The order of the low levels of LiHeH⁴⁺ (isosceles triangle with apex angle 120°, R = 2 bohr)

Two electrons move in the continuum around fixed nuclei: Li and H are each a distance R from He, at an angle of 120°, where R = 2. In atomic units Ĥ = h₁ + h₂ + 1/r₁₂, with h = −∇²/2 − 3/r_Li − 2/r_He − 1/r_H. Energies omit the nuclear repulsion, 2/2 + 6/2 + 3/3.464 ≈ 4.866. The point group is Cs, with Li at (1.20, 0, 0), He at (−0.74, −0.48, 0) and H at (−2.13, 0.96, 0). Levels are numbered 1¹A′, 2¹A′, … in each sector. How much of their order can be proved?

Bounds are rounded outwards (lower ones down, upper ones up). Gaps come from the printed numbers.

The states of h below −0.88 are counted by the eigenvalues above 1 of its Birman–Schwinger kernel. Expanding that in 1950 Sturmians, with a bound on the rest, shows that eigenvalue number 28 is at most 0.986, so there are only 27: 18×a′ + 9×a″. Gaussian orbitals |i⟩ approximate those, and 10×a′ + 4×a″ more allow for correlation. Bounds on their residuals prove h ≥ Σ eᵢ|i⟩⟨i| − 0.88(1 − P), where P projects on all 41. These are the main ones used below, with their radius about the centre of charge, their mean inverse distance from each kind of centre (which shows where they sit) and their e:

orbital | √⟨r²⟩ | ⟨1/r_Li⟩ | ⟨1/r_He⟩ | ⟨1/r_H⟩ | e
1a′ | 1.30 | 2.98 | 0.51 | 0.29 | −5.804
2a′ | 1.14 | 0.57 | 2.00 | 0.50 | −4.013
3a′ | 1.85 | 0.59 | 0.63 | 0.63 | −2.475
1a″ | 1.75 | 0.74 | 0.58 | 0.34 | −2.393
4a′ | 1.7 | 0.79 | 0.76 | 0.53 | −2.331
5a′ | 2.2 | 0.61 | 0.65 | 0.66 | −2.154
6a′ | 2.4 | 0.79 | 0.39 | 0.32 | −2.033

Without repulsion a configuration has its bare energy, the sum of its e. A state with an electron outside P is only known to lie above −5.804 − 0.88 = −6.684, a ceiling on every bound from these orbitals. Bazley's projection restores part of the repulsion: by Cauchy–Schwarz, 1/r₁₂ is at least the operator that is (Q r₁₂ Q)⁻¹ on a set Q of configurations and 0 elsewhere, so that replacement lowers every level. Here Q holds all 1681 products, and the true Ĥ in the same space gives upper bounds (25 s). Each gap is relative to the level's distance below the one-electron ion at −5.801.

level | leading configuration (uncertified) | its bare energy | lower | upper | gap
1¹A′ | (1a′)² 92% | −5.804 − 5.804 = −11.608 | −10.061 | −9.915 | 3.5%
1³A′ | 1a′ 2a′ over 99% | −5.804 − 4.013 = −9.817 | −9.297 | −9.284 | 0.37%
2¹A′ | 1a′ 2a′ 93% | −5.804 − 4.013 = −9.817 | −9.244 | −9.210 | 1.0%
2³A′ | 1a′ 3a′ 77% | −5.804 − 2.475 = −8.279 | −7.832 | −7.819 | 0.64%
3¹A′ | 1a′ 3a′ 74% | −5.804 − 2.475 = −8.279 | −7.824 | −7.810 | 0.70%
1³A″ | 1a′ 1a″ 91% | −5.804 − 2.393 = −8.197 | −7.599 | −7.587 | 0.67%
1¹A″ | 1a′ 1a″ 85% | −5.804 − 2.393 = −8.197 | −7.569 | −7.552 | 0.97%
3³A′ | 1a′ 4a′ 77% | −5.804 − 2.331 = −8.135 | −7.550 | −7.534 | 0.92%
4¹A′ | 1a′ 4a′ 56% | −5.804 − 2.331 = −8.135 | −7.493 | −7.462 | 1.9%
4³A′ | 1a′ 5a′ 75% | −5.804 − 2.154 = −7.958 | −7.414 | −7.396 | 1.1%
5¹A′ | 1a′ 5a′ 54% | −5.804 − 2.154 = −7.958 | −7.358 | −7.317 | 2.7%
5³A′ | 1a′ 6a′ 80% | −5.804 − 2.033 = −7.837 | −7.245 | −7.227 | 1.3%

The same calculation puts every other level at −7.199 or above, so exactly 6·1 + 6·3 = 24 states lie lower, counting each level's spin and spatial degeneracy. The proved order is 1¹A′ < 1³A′ < 2¹A′ < {2³A′, 3¹A′} < 1³A″ < 1¹A″ < 3³A′ < 4¹A′ < 4³A′ < 5¹A′ < 5³A′, with overlapping enclosures in braces.

Separate Temple–Lehmann bounds with correlated Gaussians narrow 1¹A′ to [−9.927045, −9.9269881], 1³A′ to [−9.2848025, −9.2847646], 2¹A′ to [−9.21379, −9.21363] and 1³A″ to [−7.590268, −7.589383].

Where one configuration makes up at least half of both a triplet and a singlet of the same symmetry, the best of these enclosures test Hund's rule. The means are those of the pure configuration in each spin:

configuration | levels | ⟨r₁₂⟩ | ⟨1/r₁₂⟩ | singlet − triplet | lower level
1a′ 2a′ | 1³A′, 2¹A′ | 2.05, 2.00 | 0.534, 0.588 | [0.0709746, 0.0711725] | triplet
1a′ 3a′ | 2³A′, 3¹A′ | 2.23, 2.17 | 0.555, 0.613 | [−0.005, 0.022] | undecided
1a′ 1a″ | 1³A″, 1¹A″ | 1.78, 1.70 | 0.671, 0.767 | [0.020383, 0.038268] | triplet
1a′ 4a′ | 3³A′, 4¹A′ | 2.02, 1.94 | 0.643, 0.788 | [0.041, 0.088] | triplet
1a′ 5a′ | 4³A′, 5¹A′ | 2.41, 2.36 | 0.537, 0.615 | [0.038, 0.097] | triplet